19 strictly correlated electrons in a dome-shaped dot

In the continuous plane, 19 electrons have a density ρ ∝ (1 − r²/4) for r < 2. Pairs at distance d repel with w = 1/d. V is the least mean repulsion of any plan, a joint distribution of the 19 positions with density ρ.

Bounds on V and on integrals are rounded outwards (lower ones down, upper ones up), and percentages come from the printed numbers unless stated otherwise. The tangent's constant term is rounded down.

For a closed-form bound, project each position stereographically to a unit vector X in three dimensions, with r = 0.91 on the equator. Then 1/d = cc′/|X − X′| for c² = 1.82/(0.8281 + r²). By its tangent in |X − X′|² near 1.45², 1/|X − X′| is at least 0.7064 + 0.328 X·X′. The pair sums are squares of Σc and ΣcX less self-terms, and a mean square is at least the squared mean. With ∫ρc ≥ 18.77, ∫ρc² ≤ 19.51 and |∫ρcX| ≥ 0.55, this gives V ≥ ½[0.7064(18.77² − 19.51) + 0.328(0.55² − 19.51)] ≥ 114.

Upper bounds. The mean number N(r) within r is 1, 2, … at r = 0.327, 0.465, 0.574, 0.668, 0.753, 0.831, 0.906, 0.978, 1.05, 1.12, 1.19, 1.25, 1.32, 1.40, 1.47, 1.55, 1.64, 1.76. Cut ρ into 1900 thin annuli of equal weight, deal them into 100 equally likely configurations, optimize each one's angles and rotate it at random. Placing electrons at N(r) = t, 1 + t, 2 + t, … for 0 < t < 1 gives V ≤ 136.149, the zigzag t, 2 − t, 2 + t, 4 − t, 4 + t, … gives 136.001, and annealing the deal gives 135.878 (11 s).

Lower bounds. Suppose w ≥ g = u(r) + u(r′) + Σ_{l≤L} K_l(r, r′) cos lθ at all radii and mutual angles θ, where each kernel K_l is positive semidefinite. Summed over all pairs and self-pairs, its term is a sum of squared multipole moments, which average at least those of ρ (zero for l > 0). So V ≥ 18∫ρu + ½∬ρρK₀ − ½Σ∫ρK_l(r, r). A semidefinite program finds g in 20 radial splines, and interval arithmetic checks it everywhere, lowering it slightly where needed. Gaps to the best plan are relative to its repulsion:
L | unknowns | V ≥ | gap | time | g at r = r′ = 1.1
0 | 210 | 88.896 | 35% | 5 s | 0.455
1 | 420 | 115.407 | 15% | 8 s | 0.641 + 0.281 cos θ
2 | 630 | 126.236 | 7.1% | 8 s | 0.753 + 0.449 cos θ + 0.150 cos 2θ
3 | 840 | 131.290 | 3.4% | 8 s | 0.831 + 0.572 cos θ + 0.250 cos 2θ + 0.093 cos 3θ
4 | 1050 | 133.751 | 1.6% | 10 s | 0.885 + 0.655 cos θ + 0.321 cos 2θ + 0.151 cos 3θ + 0.054 cos 4θ
6 | 1470 | 135.477 | 0.30% | 12 s | 0.954 + 0.769 cos θ + 0.415 cos 2θ + 0.228 cos 3θ + 0.119 cos 4θ + 0.055 cos 5θ + 0.019 cos 6θ
8 | 1890 | 135.758 | 0.088% | 17 s | 0.982 + 0.817 cos θ + 0.456 cos 2θ + 0.264 cos 3θ + 0.148 cos 4θ + 0.079 cos 5θ + 0.038 cos 6θ + 0.015 cos 7θ + 0.004 cos 8θ
12 | 2730 | 135.767 | 0.082% | 31 s | 0.984 + 0.820 cos θ + 0.459 cos 2θ + 0.267 cos 3θ + 0.151 cos 4θ + 0.081 cos 5θ + 0.040 cos 6θ + 0.017 cos 7θ + 0.006 cos 8θ + 0.001 cos 9θ
Terms of g under 0.0005 in size are left out.

So 135.767 ≤ V ≤ 135.878. What follows is uncertified. In the best plan, multipole fluctuations account for 2% of the unrounded gap (l = 0), 7% (l = 1), 3% (l = 2), 6% (l = 3), 3% (l = 4), 2% (l = 5) and 2% (l = 7). The rest is any other l, w − g on the plan's pairs, and discretization.

The bound's derivative approximates the Kantorovich potential v = δV/δρ; a trap −v would balance the repulsion. The last three columns are averages over the best plan, for an electron at r and for the count within r:
r | N(r) | ρ | v − v(1.9) | r² × outward force | distance to nearest neighbour | count's variance
0.15 | 0.21 | 3.0 | 10.1 | 0.02 | 0.59 | 0.2
0.25 | 0.59 | 3.0 | 9.96 | 0.12 | 0.60 | 0.2
0.53 | 2.57 | 2.8 | 9.08 | 1.10 | 0.61 | 0.6
0.72 | 4.61 | 2.6 | 8.15 | 2.86 | 0.59 | 0.4
0.87 | 6.51 | 2.5 | 7.26 | 4.80 | 0.62 | 0.3
1 | 8.31 | 2.3 | 6.39 | 7.09 | 0.63 | 0.6
1.2 | 11.22 | 1.9 | 4.88 | 11.29 | 0.68 | 0.3
1.3 | 12.66 | 1.7 | 4.09 | 13.35 | 0.70 | 0.9
1.4 | 14.06 | 1.5 | 3.31 | 15.06 | 0.73 | 0.6
1.6 | 16.54 | 1.1 | 1.85 | 17.51 | 0.78 | 0.3
1.8 | 18.31 | 0.57 | 0.580 | 18.85 | 0.87 | 0.5
1.9 | 18.82 | 0.29 | 0 | 19.15 | 0.94 | 0.2

How closely the rounded series for g follow w at r = r′ = 1.1:
θ | w | L = 1 | L = 2 | L = 4 | L = 12
15° | 3.482 | 0.912 | 1.317 | 1.929 | 2.451
30° | 1.756 | 0.884 | 1.217 | 1.586 | 1.720
45° | 1.188 | 0.840 | 1.070 | 1.187 | 1.185
60° | 0.909 | 0.782 | 0.903 | 0.874 | 0.907
75° | 0.747 | 0.714 | 0.739 | 0.697 | 0.745
90° | 0.643 | 0.641 | 0.603 | 0.618 | 0.642
105° | 0.573 | 0.568 | 0.507 | 0.571 | 0.573
120° | 0.525 | 0.501 | 0.454 | 0.521 | 0.525
150° | 0.471 | 0.398 | 0.439 | 0.451 | 0.470
180° | 0.455 | 0.360 | 0.454 | 0.454 | 0.454

Each program's dual is a relaxed pair distribution. In any plan 19 + 2⟨Σ_{i<j} cos lθ⟩ is a mean square, but these distributions need to keep it nonnegative only for l ≤ L:
l | L = 1 | L = 2 | L = 4 | L = 12 | plan
1 | 0.1 | 0.1 | 0.1 | 0.1 | 0.1
2 | −315 | 0.6 | 1.0 | 0.9 | 0.6
3 | 72 | −302 | 0.5 | 2.9 | 3
4 | 338 | 86 | 5 | 1.2 | 1.3
5 | −65 | 48 | −253 | 1.1 | 1.8
6 | −274 | 302 | 104 | 23 | 24